Young-diagram inequalities for the SU(3) chain of bow ties

For each n ∈ ℤ, the sites aₙ, bₙ, cₙ, dₙ and fₙ have three states (colours), P swaps two sites, and

H = Σₙ [4 [P(aₙ, cₙ) + P(bₙ, cₙ) + P(cₙ, dₙ) + P(cₙ, fₙ) + P(dₙ, aₙ₊₁) + P(fₙ, bₙ₊₁)] + P(aₙ, bₙ) + P(dₙ, fₙ)].

Bound the ground-state energy per cell, e, in exact rationals.

Bounds and percentage ranges are rounded outwards (lower ends down, upper ends up), but values after ≈ are rounded to the nearest. The gap and percentages come from the printed bounds.

Averaged over n, let x = ⟨P(aₙ, cₙ) + P(bₙ, cₙ) + P(cₙ, dₙ) + P(cₙ, fₙ)⟩/4, y = ⟨P(aₙ, bₙ) + P(dₙ, fₙ)⟩/2 and z = ⟨P(dₙ, aₙ₊₁) + P(fₙ, bₙ₊₁)⟩/2, so that e = 16x + 2y + 8z. A block here is two groups of sites, with one coupling inside each and one between them. The sum P(A) of all swaps in a group equals Σ(column − row) over the boxes of its Young diagram, which has at most three rows and is written by row lengths. The swaps across are P(A; B) = P(A ∪ B) − P(A) − P(B), and α⊗β → γ gives the diagrams of A, B and A ∪ B. A block's lowest level, averaged over its images under the lattice's symmetries, is a linear inequality on the means, and a linear program combines these.

Single bonds give x ≥ −1, y ≥ −1 and z ≥ −1, so e ≥ −16 − 2 − 8 = −26. Such blocks of three gain nothing in x, y and z alone.

Blocks of four sites:
- P(a₁, b₁, d₁; c₁) is least for [21]⊗[1] → [211], at −2 − 0 = −2, so x ≥ −2/3 (the last optimum had −1).
- P(d₁, b₂; f₁, a₂) is least for [11]⊗[2] → [211], at −2 + 1 − 1 = −2, tied with [2]⊗[11] → [211] and [2]⊗[2] → [22], so y + z ≥ −1 (was −2).
Then e = 16x + 2(y + z) + 6z ≥ −32/3 − 2 − 6 = −56/3 ≈ −18.6667. An optimal point is x = −2/3, y = 0, z = −1.

Blocks of five sites:
- P(a₁, b₁, d₁, f₁; c₁) is least for [22]⊗[1] → [221], at −2 − 0 = −2, tied with [31]⊗[1] → [311], so x ≥ −1/2 (was −2/3).
Then e = 16x + 2(y + z) + 6z ≥ −8 − 2 − 6 = −16. An optimal point is x = −1/2, y = 0, z = −1. Such blocks of six gain nothing in x, y and z alone.

All two-group blocks of up to six among seven consecutive sites (ordered a₁, b₁, c₁, d₁, f₁, a₂, …), with 12 unknowns, stay at −16.

From above, take products of antisymmetrized blocks. A swap is −1 inside one, and between blocks its mean is the chance of equal colours. Periods of 1 and 2 cells were searched.
- Single sites, repeated every cell: give colour 1 to a₁, f₁, colour 2 to b₁, d₁ and colour 3 to c₁. Then x = 0, y = 0 and z = 0, so e ≤ 0.
- Pairs, repeated every cell: antisymmetrize d₁a₂ in colours {1, 2} and f₁b₂ in colours {1, 2}; give colour 3 to c₁. Then x = 0, y = 1/2 and z = −1, so e ≤ −7.
- Up to three sites, repeated every two cells: antisymmetrize a₁b₁c₁ in a singlet, d₁a₂ in colours {1, 2}, f₁b₂ in colours {1, 3} and c₂d₂f₂ in a singlet. Then x = (−4×1 + 4×1/3)/8 = −1/3, y = (−2×1 + 2×1/4)/4 = −3/8 and z = (−2×1 + 2×1/3)/4 = −1/3, so e ≤ −35/4 = −8.75.

Numerically, weighted clusters of 9 sites certify e ≥ −13.713 (0.2 s for the best cluster tried), and a matrix-product state of bond dimension 32 certifies e ≤ −13.213 (2 s). The gap between the rational bounds −16 and −35/4 is 7.25, about 33% of the best upper bound's depth below the infinite-temperature energy of 26/3. By the numerical bounds, the rational lower bound's own error is 31 to 39% of that gap.

The matrix-product state has x = −0.436, y = 0.030 and z = −0.787 (uncertified). Its excess over −16 is the sum of each inequality's slack times its multiplier:

inequality | slack | multiplier | product
x ≥ −1/2 | 0.064 | 16 | 1.024
y + z ≥ −1 | 0.243 | 2 | 0.486
z ≥ −1 | 0.213 | 6 | 1.278

These products, from the rounded means, add up to 2.788.

With coupling J on the x and z bonds, e = 4Jx + 2y + 2Jz. The inequalities above give:

J | optimal x, y, z | e ≥
0 to 1 | −1/2, −1, 0 | −2 − 2J
1 to 8 | −1/2, 0, −1 | −4J